Building Bazley's bound for ¹Σ⁺, ³Σ⁺ and ³Π in LiHe₂H⁶⁺ (line with spacings R, 3R/2 and R, R = 1.25 bohr)

Two electrons move in the continuum around fixed nuclei: He(1), Li, He(2) and H lie on a line in that order, with spacings R, 3R/2 and R, where R = 1.25. In atomic units Ĥ = h₁ + h₂ + 1/r₁₂, with h = −∇²/2 − 2/r_He(1) − 3/r_Li − 2/r_He(2) − 1/r_H. Energies omit the nuclear repulsion, 2/1.25 + 6/1.25 + 6/1.875 + 3/3.125 + 4/3.125 + 2/4.375 ≈ 12.297. The point group is C∞v, of whose rotations about the z axis only multiples of 45° are used to sort the states. In each of the sectors ¹Σ⁺ (totally symmetric), ³Σ⁺ and ³Π (transforming like x), the levels are E₀ ≤ E₁ ≤ …, with each multiplet counted once. Which configurations carry the lower bound on E₀?

Bounds are rounded outwards (lower ones down, upper ones up). Gaps and percentages come from the printed numbers.

The states of h below −1.89 are counted by the eigenvalues above 1 of its Birman–Schwinger kernel. Expanding that in 1540 Sturmians, with a bound on the rest, shows that eigenvalue number 19 is at most 0.962, so there are only 18: 8×σ + 4×π + δ. Gaussian orbitals |i⟩ approximate those, and 3×π + 4×σ more, marked °, allow for correlation. Bounds on their residuals prove h ≥ Σ eᵢ|i⟩⟨i| − 1.89(1 − P), where P projects on all 28. These are the main ones used below, with their radius about the centre of charge, their mean inverse distance from each kind of centre (which shows where they sit) and their e:

orbital | √⟨r²⟩ | ⟨1/r_He(1)⟩ | ⟨1/r_Li⟩ | ⟨1/r_He(2)⟩ | ⟨1/r_H⟩ | e
1σ | 0.844 | 0.86 | 2.95 | 0.52 | 0.32 | −7.526
2σ | 1.57 | 1.07 | 0.74 | 1.30 | 0.53 | −5.122
3σ | 1.72 | 1.38 | 0.87 | 1.11 | 0.49 | −4.888
1π | 1.50 | 0.66 | 0.93 | 0.49 | 0.32 | −3.598
4σ | 1.8 | 0.45 | 0.85 | 0.80 | 0.74 | −3.340
5σ | 2.2 | 0.50 | 0.58 | 0.65 | 0.66 | −2.867
2π | 2.0 | 0.49 | 0.55 | 0.67 | 0.46 | −2.797
6σ | 2.4 | 0.67 | 0.66 | 0.71 | 0.59 | −2.480
3π | 2.6 | 0.53 | 0.56 | 0.45 | 0.38 | −2.215
8σ | 2.9 | 0.38 | 0.57 | 0.46 | 0.53 | −2.034
4π | 2.8 | 0.40 | 0.46 | 0.41 | 0.34 | −1.966
10σ° | 2.2 | 1.43 | 1.16 | 0.65 | 0.33 | −1.241
6π° | 2.2 | 0.90 | 0.94 | 0.45 | 0.31 | −1.004
7π° | 2.2 | 0.65 | 1.07 | 0.53 | 0.33 | −0.759
12σ° | 1.7 | 0.60 | 2.15 | 0.58 | 0.43 | −0.581

Without repulsion a configuration has its bare energy, the sum of its e. A state with an electron outside P is only known to lie above −7.526 − 1.89 = −9.416, a ceiling on every bound from these orbitals. Bazley's projection restores part of the repulsion: by Cauchy–Schwarz, 1/r₁₂ is at least the operator that is (Q r₁₂ Q)⁻¹ on a set Q of configurations and 0 elsewhere, so that replacement lowers every level. A bound is set either by an eigenvalue of the matrix inside Q or by something left outside. Q starts from the lowest configuration. Each later step adds the lowest one outside if that holds the bound down, and otherwise the one that gains most at that step. The first few give a certificate: with their bare energies D on a diagonal and a rounded matrix M ≥ Q r₁₂ Q, completing squares in D + M⁻¹ − x leaves as many negative ones as there are eigenvalues below x. That is done with the exact M⁻¹ and shown rounded, without terms under 0.0005, and rounding M and x can leave it a little below the table's row for the same configurations. The conclusions use each table's last row, and not these short certificates.

¹Σ⁺ has 12·13/2 (σ⊗σ) + 7·8/2 (π⊗π) + 1·2/2 (δ⊗δ) = 107 configurations. From above, 256 correlated Gaussians give −13.3772, which leaves 1.6748 to recover from bare (1σ)².

added to Q | its bare energy | bound set by | E₀ ≥ | recovered
(1σ)² | −7.526 − 7.526 = −15.052 | Q's matrix | −13.716 | 79.8%
1σ 3σ | −7.526 − 4.888 = −12.414 | Q's matrix | −13.687 | 81.5%
1σ 4σ | −7.526 − 3.340 = −10.866 | Q's matrix | −13.658 | 83.2%
1σ 12σ° | −7.526 − 0.581 = −8.107 | Q's matrix | −13.641 | 84.2%
1σ 8σ | −7.526 − 2.034 = −9.560 | Q's matrix | −13.615 | 85.8%
1σ 5σ | −7.526 − 2.867 = −10.393 | Q's matrix | −13.603 | 86.5%
1σ 10σ° | −7.526 − 1.241 = −8.767 | Q's matrix | −13.596 | 86.9%
all 107 |  | Q's matrix | −13.517 | 91.7%

For the first three, with x = −13.662:

rows of M | rows of M⁻¹, to four decimals | diagonal of D + M⁻¹ − x
0.750  −0.198  −0.168 | 1.4161  0.1911  0.1443 | 0.0261
−0.198  1.634  −0.221 | 0.1911  0.6474  0.0902 | 1.8954
−0.168  −0.221  1.941 | 0.1443  0.0902  0.5380 | 3.3340

The quadratic form is about 3.334(v₃ + 0.043v₁ + 0.027v₂)² + 1.893(v₂ + 0.099v₁)² + 0.0014v₁². Outside Q nothing is below 1σ 2σ at −12.648, so E₀ ≥ −13.662, against the table's −13.658.

³Σ⁺ has 12·11/2 (σ⊗σ) + 7·6/2 (π⊗π) = 87 configurations. From above, 256 correlated Gaussians give −12.0461, which leaves 0.6019 to recover from bare 1σ 2σ.

added to Q | its bare energy | bound set by | E₀ ≥ | recovered
1σ 2σ | −7.526 − 5.122 = −12.648 | 1σ 3σ | −12.414 | 38.9%
1σ 3σ | −7.526 − 4.888 = −12.414 | Q's matrix | −12.095 | 91.9%
1σ 4σ | −7.526 − 3.340 = −10.866 | Q's matrix | −12.085 | 93.5%
2σ 3σ | −5.122 − 4.888 = −10.010 | Q's matrix | −12.077 | 94.9%
3σ 4σ | −4.888 − 3.340 = −8.228 | Q's matrix | −12.074 | 95.4%
1σ 5σ | −7.526 − 2.867 = −10.393 | Q's matrix | −12.072 | 95.7%
3σ 6σ | −4.888 − 2.480 = −7.368 | Q's matrix | −12.070 | 96.0%
all 87 |  | Q's matrix | −12.058 | 98.0%

For the first three, with x = −12.085:

rows of M | rows of M⁻¹, to four decimals | diagonal of D + M⁻¹ − x
1.739  −0.312  −0.276 | 0.6047  0.1009  0.0725 | 0.0417
−0.312  1.708  0.225 | 0.1009  0.6112  −0.0551 | 0.2822
−0.276  0.225  1.989 | 0.0725  −0.0551  0.5191 | 1.7381

The quadratic form is about 1.738(v₃ + 0.042v₁ − 0.032v₂)² + 0.280(v₂ + 0.368v₁)² + 0.0006v₁². Outside Q nothing is below 1σ 5σ at −10.393, so E₀ ≥ −12.085.

³Π has 12·7 (σ⊗π) + 7·1 (π⊗δ) = 91 configurations. From above, 256 correlated Gaussians give −10.3604, which leaves 0.7636 to recover from bare 1σ 1π.

added to Q | its bare energy | bound set by | E₀ ≥ | recovered
1σ 1π | −7.526 − 3.598 = −11.124 | Q's matrix | −10.444 | 89.1%
1σ 3π | −7.526 − 2.215 = −9.741 | Q's matrix | −10.433 | 90.5%
1σ 4π | −7.526 − 1.966 = −9.492 | Q's matrix | −10.426 | 91.4%
1σ 7π° | −7.526 − 0.759 = −8.285 | Q's matrix | −10.418 | 92.5%
1σ 6π° | −7.526 − 1.004 = −8.530 | Q's matrix | −10.414 | 93.0%
1π 4σ | −3.598 − 3.340 = −6.938 | Q's matrix | −10.411 | 93.4%
3σ 1π | −4.888 − 3.598 = −8.486 | Q's matrix | −10.408 | 93.8%
all 91 |  | Q's matrix | −10.381 | 97.3%

For the first three, with x = −10.427:

rows of M | rows of M⁻¹, to four decimals | diagonal of D + M⁻¹ − x
1.470  −0.301  −0.232 | 0.7076  0.0877  0.0596 | 0.0106
−0.301  2.413  0.025 | 0.0877  0.4253  0.0036 | 1.1113
−0.232  0.025  2.718 | 0.0596  0.0036  0.3730 | 1.3080

The quadratic form is about 1.308(v₃ + 0.046v₁ + 0.003v₂)² + 1.111(v₂ + 0.079v₁)² + 0.0010v₁². Outside Q nothing is below 1σ 2π at −10.323, so E₀ ≥ −10.427, against the table's −10.426.

Taking out of the full Q every configuration with an orbital of one symmetry lowers the bounds by:

orbitals | ¹Σ⁺ | ³Σ⁺ | ³Π
σ | 1.535 (to bare (1σ)²) | 0.590 (to bare 1σ 2σ) | 0.743 (to bare 1σ 1π)
π | 0.035 | 0.003 | 0.743 (to bare 1σ 1π)
δ | under 0.001 | unused | 0.003

The full bounds took 27 s. In the vector that attains each (uncertified), the slack comes from the projected repulsion and from replacing h by e. Those two parts reach from the unrounded bound up to that vector's own true energy, and so need not add up to the gap to the Gaussians' upper bound. That gap is also given relative to the ionization energy (the ion's ground energy, from a separate trial function, less this level's upper bound: −7.521 + 13.377 = 5.856 for ¹Σ⁺, −7.521 + 12.046 = 4.525 for ³Σ⁺, −7.521 + 10.360 = 2.839 for ³Π).

sector | leading weights | true − projected repulsion | ⟨h₁ + h₂⟩ − bare | gap
¹Σ⁺ | (1σ)² 0.975, 1σ 3σ 0.016, 1σ 4σ 0.0042 | 1.5962 − 1.4463 = 0.1499 | 0.0129 | 0.1398 (2.4%)
³Σ⁺ | 1σ 2σ 0.849, 1σ 3σ 0.145, 1σ 4σ 0.0034 | 0.5505 − 0.5442 = 0.0063 | 0.0066 | 0.0119 (0.26%)
³Π | 1σ 1π 0.970, 1σ 2π 0.012, 1σ 3π 0.010 | 0.7172 − 0.7017 = 0.0155 | 0.0085 | 0.0206 (0.73%)